Local-energy lower bounds in the M = 0⁻ sector of charges −1, −1, +1 with masses 2, 1, 12 in a plane

Particles 1, 2 and 3 have charges −1, −1, +1 and masses 2, 1, 12, and move in a continuous plane, with 1/r potentials. With ħ = 1,
H = p₁²/4 + p₂²/2 + p₃²/24 − 1/r₁ − 1/r₂ + 1/r₁₂,
where r₁ and r₂ are measured from particle 3 and p₃ = −p₁ − p₂.
The M = 0⁻ sector has angular momentum 0 and odd parity under reflection. It has no s orbitals, so its continuum starts at E∞ = −0.38095238…, the 2p energy of the pair (1, 3), whose reduced mass is 12/7. Bound the bottom E₁ of its spectrum from below without knowing any higher level, with gaps relative to |E∞|.

Bounds are rounded outwards (lower ones down, upper ones up). Gaps come from the printed numbers, as does the final percentage, which is rounded up.

Barta's inequality. Every function of the sector is A times a function of r₁, r₂, r₁₂, with A = x₁y₂ − y₁x₂. Take φ = N exp(−S) with N = A, which needn't be normalizable. Writing ψ = φf gives ⟨H⟩ = ∫ |φ|² Σᵢ|∇ᵢf|²/(2mᵢ) + ⟨Hφ/φ⟩, so E₁ is at least the infimum of the local energy Hφ/φ = V + Σᵢ(ΔᵢS − |∇ᵢS|² + 2∇ᵢS·∇ᵢN/N)/(2mᵢ), as the kinetic energy annihilates N. The poles of the potential V cancel if S's slope in each distance is exactly that pair's reduced mass times its attraction, divided by ½ (in a plane) plus the order of N's zero where that pair meets, here (12/7) × 1/1.5, (12/13) × 1/1.5 and −(2/3) × 1/1.5. That gives S₀ = (8/7)r₁ + (8/13)r₂ − (4/9)r₁₂ and, with θᵢ the angle at particle i,
Hφ/φ = −1804/2457 + (16/63) cos θ₁ + (32/117) cos θ₂ − (16/273) cos θ₃.
This is least on a straight line, since a stationary triangle would need all three cosines' coefficients to share a strict sign. With particle 1, 2 or 3 in the middle it is −1900/2457, −1996/2457 or −4/27, so E₁ ≥ −1996/2457. Dropping the repulsion and p₃² gives −2/3, which is better. From above, 126 Hylleraas terms reach only −0.38091703, so the bound is E₁ ≤ E∞ ≤ −0.38095238.

Cubic corrections. Take S = S₀ + P/(ℓ² + r₁² + r₂²) with ℓ = 4, where the cubic P leaves those slopes unchanged wherever two particles meet. Hφ/φ is concave in P, so the best P solves a convex problem. Its terms were dropped one at a time, always the one least missed on a sample of triangles. The table admits them in the reverse order, and gives the best bound so far:
term added | E₁ ≥ | gap/|E∞|
r₁₂² | −1996/2457 | 1.1
r₂(r₁² − r₁₂²) | −1996/2457 | 1.1
r₁³ | −0.762 | 1.0
r₂³ | −0.621 | 0.63
r₁(r₂² − r₁₂²) | −0.523 | 0.37
r₁₂³ | −0.514 | 0.35
[r₁r₂(r₁ + r₂ − r₁₂) + r₁₂(r₁² + r₂²)/2] | −0.4515 | 0.19
r₂² | −0.4453 | 0.17
r₁² | −0.4307 | 0.13
r₁₂(r₁² − r₂²) | −0.43 | 0.13
With all the terms, ℓ = 0.7 gives −0.4647, ℓ = 2 gives −0.4393, ℓ = 9 gives −0.4643 and ℓ = 20 gives −0.578.

Certificates. Clearing denominators turns Hφ/φ − E into a polynomial of degree 11, and its Bernstein coefficients are checked to be nonnegative on boxes of size and shape that cover all triangles, however large. With P's coefficients rounded, which can cost a little,
P = r₁₂² − 0.6r₁³ − 0.31r₂³ − 0.3r₂(r₁² − r₁₂²) proves E₁ ≥ −0.625;
P = 1.05r₁₂² − 0.33r₁³ − 0.286r₂³ − 0.0957r₁(r₂² − r₁₂²) − 0.127r₂(r₁² − r₁₂²) proves E₁ ≥ −0.523;
P = 1.86r₁² + 1.61r₂² + 0.43r₁₂² − 0.666r₁³ − 0.579r₂³ − 0.234r₁₂³ − 0.366r₁(r₂² − r₁₂²) − 0.458r₂(r₁² − r₁₂²) + 0.419[r₁r₂(r₁ + r₂ − r₁₂) + r₁₂(r₁² + r₂²)/2] proves E₁ ≥ −0.431. On a few triangles, the local energy of S₀ compares as follows with that for the last P, whose three parts use the unrounded slopes:
r₁, r₂, r₁₂ | Hφ/φ for S₀ | S's three slopes | V | terms linear in S | quadratic term | Hφ/φ
1, 2, 1 | −0.773 | 1.20, 0.597, −0.305 | −0.500 | 0.858 | −0.746 | −0.388
1, 5, 4 | −0.773 | 1.17, 0.208, −0.0443 | −0.950 | 1.033 | −0.458 | −0.375
2, 1, 1 | −0.812 | 1.11, 0.669, −0.314 | −0.500 | 0.869 | −0.772 | −0.403
2, 3, 4 | −0.306 | 1.14, 0.537, −0.125 | −0.583 | 0.619 | −0.424 | −0.388
2, 10, 10 | −0.447 | 1.18, 0.0199, 0.0393 | −0.500 | 0.509 | −0.408 | −0.399
3, 4, 5 | −0.363 | 0.988, 0.393, −0.0479 | −0.3833 | 0.3237 | −0.3409 | −0.4005
4, 5, 1 | −0.773 | 0.933, 0.297, −0.306 | 0.550 | −0.376 | −0.447 | −0.273
5, 2, 4 | −0.623 | 0.638, 0.642, −0.0875 | −0.450 | 0.539 | −0.362 | −0.273

What holds the cubic bound down at ℓ = 4. The dual optimum (uncertified) is a distribution over the triangles where Hφ/φ is least. Each row merges nearby triangles and shows the heaviest:
weight | r₁, r₂, r₁₂
60% | 2.54, 5.63, 7.07
13% | infinitely large, as 1.00 : 1.00 : ≈ 0 (flat)
13% | ≈ 0, 4.16, 4.16 (flat)
7% | 1.39, 1.39, ≈ 0 (flat)
6% | infinitely large, as 1.00 : ≈ 0 : 1.00 (flat)
1% | all others

Higher degrees. Take S = S₀ + P/(ℓ² + r₁² + r₂²)ⁿ, with P of degree 2n + 1 and ℓ from a coarse scan:
n | coefficients | ℓ | E₁ ≥ | gap/|E∞| | seconds
1 | 10 | 4 | −0.43 | 0.13 | 0.8
2 | 40 | 4 | −0.3809912 | 1.0e-4 | 10
3 | 98 | 3 | −0.3809562 | 1.0e-5 | 20
At n = 3 the search stopped at its tolerance, 1e-5 of the energy.
So −0.3809562 ≤ E₁ ≤ −0.38095238. That doesn't decide whether particle 2 binds, but any binding is under 0.0011% of |E∞|.